The order of the low levels of HeH₃³⁺ (line with spacings R, 3R/2 and R, R = 1.5 bohr)

Two electrons move in the continuum around fixed nuclei: H(1), He, H(2) and H(3) lie on a line in that order, with spacings R, 3R/2 and R, where R = 1.5. In atomic units Ĥ = h₁ + h₂ + 1/r₁₂, with h = −∇²/2 − 1/r_H(1) − 2/r_He − 1/r_H(2) − 1/r_H(3). Energies omit the nuclear repulsion, 1/1.5 + 2/1.5 + 2/2.25 + 1/3.75 + 2/3.75 + 1/5.25 ≈ 3.879. The point group is C∞v, of whose rotations about the z axis only multiples of 45° are used to sort the states. Levels are numbered 1¹Σ⁺, 2¹Σ⁺, … in each sector. How much of their order can be proved?

Bounds are rounded outwards (lower ones down, upper ones up). Gaps come from the printed numbers.

The states of h below −0.78 are counted by the eigenvalues above 1 of its Birman–Schwinger kernel. Expanding that in 1540 Sturmians, with a bound on the rest, shows that eigenvalue number 19 is at most 0.961, so there are only 18: 8×σ + 4×π + δ. Gaussian orbitals |i⟩ approximate those, and 2×π + 4×σ more allow for correlation. Bounds on their residuals prove h ≥ Σ eᵢ|i⟩⟨i| − 0.78(1 − P), where P projects on all 26. These are the main ones used below, with their radius about the centre of charge, their mean inverse distance from each kind of centre (which shows where they sit) and their e:

orbital | √⟨r²⟩ | ⟨1/r_H(1)⟩ | ⟨1/r_He⟩ | ⟨1/r_H(2)⟩ | ⟨1/r_H(3)⟩ | e
1σ | 1.28 | 0.70 | 1.99 | 0.44 | 0.27 | −3.389
2σ | 1.98 | 0.35 | 0.47 | 1.13 | 0.70 | −2.243
3σ | 2.54 | 1.08 | 0.71 | 0.40 | 0.36 | −1.879
1π | 2.15 | 0.46 | 0.63 | 0.42 | 0.28 | −1.577
4σ | 2.7 | 0.35 | 0.56 | 0.57 | 0.78 | −1.512
5σ | 3.0 | 0.37 | 0.41 | 0.54 | 0.38 | −1.221
2π | 2.9 | 0.34 | 0.39 | 0.47 | 0.40 | −1.197

Without repulsion a configuration has its bare energy, the sum of its e. A state with an electron outside P is only known to lie above −3.389 − 0.78 = −4.169, a ceiling on every bound from these orbitals. Bazley's projection restores part of the repulsion: by Cauchy–Schwarz, 1/r₁₂ is at least the operator that is (Q r₁₂ Q)⁻¹ on a set Q of configurations and 0 elsewhere, so that replacement lowers every level. Here Q holds all 676 products, and the true Ĥ in the same space gives upper bounds (23 s). Each gap is relative to the level's distance below the one-electron ion at −3.388.

level | leading configuration (uncertified) | its bare energy | lower | upper | gap
1¹Σ⁺ | (1σ)² 91% | −3.389 − 3.389 = −6.778 | −5.758 | −5.678 | 3.5%
1³Σ⁺ | 1σ 2σ 95% | −3.389 − 2.243 = −5.632 | −5.239 | −5.230 | 0.49%
2¹Σ⁺ | 1σ 2σ 89% | −3.389 − 2.243 = −5.632 | −5.206 | −5.187 | 1.1%
2³Σ⁺ | 1σ 3σ 91% | −3.389 − 1.879 = −5.268 | −4.759 | −4.741 | 1.3%
3¹Σ⁺ | 1σ 3σ 71% | −3.389 − 1.879 = −5.268 | −4.664 | −4.627 | 3.0%
3³Σ⁺ | 1σ 4σ 92% | −3.389 − 1.512 = −4.901 | −4.520 | −4.505 | 1.3%
1³Π | 1σ 1π 89% | −3.389 − 1.577 = −4.966 | −4.480 | −4.468 | 1.1%
4¹Σ⁺ | 1σ 4σ 66% | −3.389 − 1.512 = −4.901 | −4.444 | −4.394 | 5.0%
1¹Π | 1σ 1π 78% | −3.389 − 1.577 = −4.966 | −4.443 | −4.423 | 1.9%
4³Σ⁺ | 1σ 5σ 91% | −3.389 − 1.221 = −4.610 | −4.261 | −4.241 | 2.3%
5¹Σ⁺ | 1σ 5σ 84% | −3.389 − 1.221 = −4.610 | −4.253 | −4.231 | 2.6%
2³Π | 1σ 2π 89% | −3.389 − 1.197 = −4.586 | −4.236 | −4.216 | 2.4%
2¹Π | 1σ 2π 79% | −3.389 − 1.197 = −4.586 | −4.220 | −4.191 | 3.6%

The same calculation puts every other level at −4.169 or above, so exactly 5·1 + 2·2 + 4·3 + 2·6 = 33 states lie lower, counting each level's spin and spatial degeneracy. The proved order is 1¹Σ⁺ < 1³Σ⁺ < 2¹Σ⁺ < 2³Σ⁺ < 3¹Σ⁺ < 3³Σ⁺ < 1³Π < {4¹Σ⁺, 1¹Π} < {4³Σ⁺, 5¹Σ⁺, 2³Π, 2¹Π}, with chains of overlapping enclosures in braces. Within braces, 4³Σ⁺ lies below 2³Π and 2¹Π; 5¹Σ⁺ lies below 2¹Π. Repulsion puts 3³Σ⁺ below 1¹Π, although 1σ 4σ starts 0.065 above 1σ 1π.

Separate Temple–Lehmann bounds with correlated Gaussians narrow 1¹Σ⁺ to [−5.6871349, −5.6870635], 1³Σ⁺ to [−5.231534, −5.231383] and 1³Π to [−4.471379, −4.470569].

Where one configuration makes up at least half of both a triplet and a singlet of the same symmetry, the best of these enclosures test Hund's rule. The means are those of the pure configuration in each spin:

configuration | levels | ⟨r₁₂⟩ | ⟨1/r₁₂⟩ | singlet − triplet | lower level
1σ 2σ | 1³Σ⁺, 2¹Σ⁺ | 2.69, 2.57 | 0.427, 0.488 | [0.025383, 0.044534] | triplet
1σ 3σ | 2³Σ⁺, 3¹Σ⁺ | 2.21, 2.01 | 0.546, 0.724 | [0.077, 0.132] | triplet
1σ 4σ | 3³Σ⁺, 4¹Σ⁺ | 3.09, 3.04 | 0.403, 0.507 | [0.061, 0.126] | triplet
1σ 1π | 1³Π, 1¹Π | 2.17, 1.99 | 0.546, 0.656 | [0.027569, 0.048379] | triplet
1σ 5σ | 4³Σ⁺, 5¹Σ⁺ | 3.10, 3.09 | 0.386, 0.407 | [−0.012, 0.030] | undecided
1σ 2π | 2³Π, 2¹Π | 3.14, 3.11 | 0.377, 0.398 | [−0.004, 0.045] | undecided